Quenched free energy of a disordered directed polymer on three lanes

A directed path runs along three lanes, and at each step stays, with weight x, or moves to an adjacent lane. It then gains the weight u, v or w of the lane it is in. Steps are independently of type A with x = 4 or B with x = 2, with probabilities 4/5 and 1/5, and u = 1, v = 2 and w = 1 throughout. Bound γ = lim ⟨ln Z⟩/N = −βf per step.

Bounds are rounded outwards (lower ones down, upper ones up), as are the least and greatest ratios below. Gaps come from the printed numbers.

The state is the lane. From the old state (row) to the new (column), the transfer matrices are A = [4 2 0; 1 8 1; 0 2 4] and B = [2 2 0; 1 4 1; 0 2 2].

By Jensen, averaging Z itself bounds γ from above: (4/5)A + (1/5)B = [18 10 0; 5 36 5; 0 10 18]/5 has the characteristic polynomial 125λ³ − 1800λ² + 7600λ − 9864 and top eigenvalue (27 + √181)/5 ≈ 8.0907, so γ ≤ 2.0908. Multiplying each type's matrix by some c > 0 only adds ⟨ln c⟩ to γ, but can improve this annealed bound (Morita). Annealing shifts the types' frequencies to 0.873 and 0.127, and c = (3, 5) counters that. It gives [58 34 0; 17 116 17; 0 34 58]/5, with eigenvalue (87 + √1997)/5 ≈ 26.3376, and subtracting (4/5) ln 3 + (1/5) ln 5 leaves γ ≤ 2.0703. Such weights on runs of 2, 3 and 4 steps give 2.0701728, 2.0701725 and 2.0701724. From below, ln Z is convex in the entries' logarithms, so each entry may be replaced by its geometric mean: [3.4822 2 0; 1 6.9644 1; 0 2 3.4822] has eigenvalue 7.8750, and γ ≥ 2.0636.

End the product of matrices with the column e = (1, 2, 1), which doesn't change γ. A step M after the k steps W multiplies Z by a weighted mean of the ratios of WMe's components to We's, whatever came earlier. So the mean logarithms of the least and greatest ratio bound γ.
k = 0: Ae = (8, 18, 8): 8 to 9; Be = (6, 10, 6): 5 to 6. So (4/5) ln 8 + (1/5) ln 5 ≤ γ ≤ (4/5) ln 9 + (1/5) ln 6, or 1.985 ≤ γ ≤ 2.117.
k = 1: AAe = (68, 160, 68): 17/2 to 80/9; ABe = (44, 92, 44): 46/9 to 11/2; BAe = (52, 88, 52): 26/3 to 44/5; BBe = (32, 52, 32): 26/5 to 16/3. So (16/25) ln(17/2) + (4/25) ln(46/9) + (4/25) ln(26/3) + (1/25) ln(26/5) ≤ γ ≤ (16/25) ln(80/9) + (4/25) ln(11/2) + (4/25) ln(44/5) + (1/25) ln(16/3), or 2.042 ≤ γ ≤ 2.086.
k = 2: AAAe = (592, 1416, 592): 148/17 to 177/20; AABe = (360, 824, 360): 103/20 to 90/17; ABAe = (384, 808, 384): 96/11 to 202/23; ABBe = (232, 480, 232): 120/23 to 58/11; BAAe = (456, 776, 456): 114/13 to 97/11; BABe = (272, 456, 272): 57/11 to 68/13; BBAe = (280, 456, 280): 35/4 to 114/13; BBBe = (168, 272, 168): 68/13 to 21/4. So 2.061 ≤ γ ≤ 2.076.
k = 3: AAAAe = (5200, 12512, 5200): 325/37 to 8.837; AAABe = (3088, 7312, 3088): 914/177 to 193/37; AABAe = (3152, 7232, 3152): 394/45 to 904/103; AABBe = (1888, 4304, 1888): 538/103 to 236/45; ABAAe = (3376, 7120, 3376): 211/24 to 890/101; ABABe = (2000, 4192, 2000): 524/101 to 125/24; ABBAe = (2032, 4208, 2032): 254/29 to 263/30; ABBBe = (1216, 2512, 1216): 157/30 to 152/29; BAAAe = (4016, 6848, 4016): 502/57 to 856/97; BAABe = (2368, 4016, 2368): 502/97 to 296/57; BABAe = (2384, 4000, 2384): 149/17 to 500/57; BABBe = (1424, 2384, 1424): 298/57 to 89/17; BBAAe = (2464, 4016, 2464): 44/5 to 502/57; BBABe = (1456, 2368, 1456): 296/57 to 26/5; BBBAe = (1472, 2384, 1472): 184/21 to 149/17; BBBBe = (880, 1424, 880): 89/17 to 110/21. The unrounded ratios give 2.0672 ≤ γ ≤ 2.0719.

Gaps are relative to the plain annealed bound's excess over the last row's midpoint, 0.0206.
k | sequences | γ ≥ | γ ≤ | gap | time
3 | 16 | 2.0672 | 2.0719 | 23% | <0.01 s
4 | 32 | 2.0692 | 2.0708 | 7.8% | <0.01 s
5 | 64 | 2.06988 | 2.07035 | 2.3% | <0.01 s
6 | 128 | 2.07007 | 2.07023 | 0.78% | <0.01 s
7 | 256 | 2.070142 | 2.070190 | 0.23% | <0.01 s
8 | 512 | 2.070162 | 2.070178 | 0.078% | <0.01 s
10 | 2,048 | 2.0701714 | 2.0701730 | 0.0078% | 0.01 s
12 | 8,192 | 2.07017226 | 2.07017242 | 0.00078% | 0.05 s

The periodic chain AABAA = [2768 11360 2256; 5680 26176 5680; 2256 11360 2768] grows at 2.0691 per step, below γ. Long pure stretches, with eigenvalues 6 + 2√2 and 3 + √5, give 2.0735, above γ.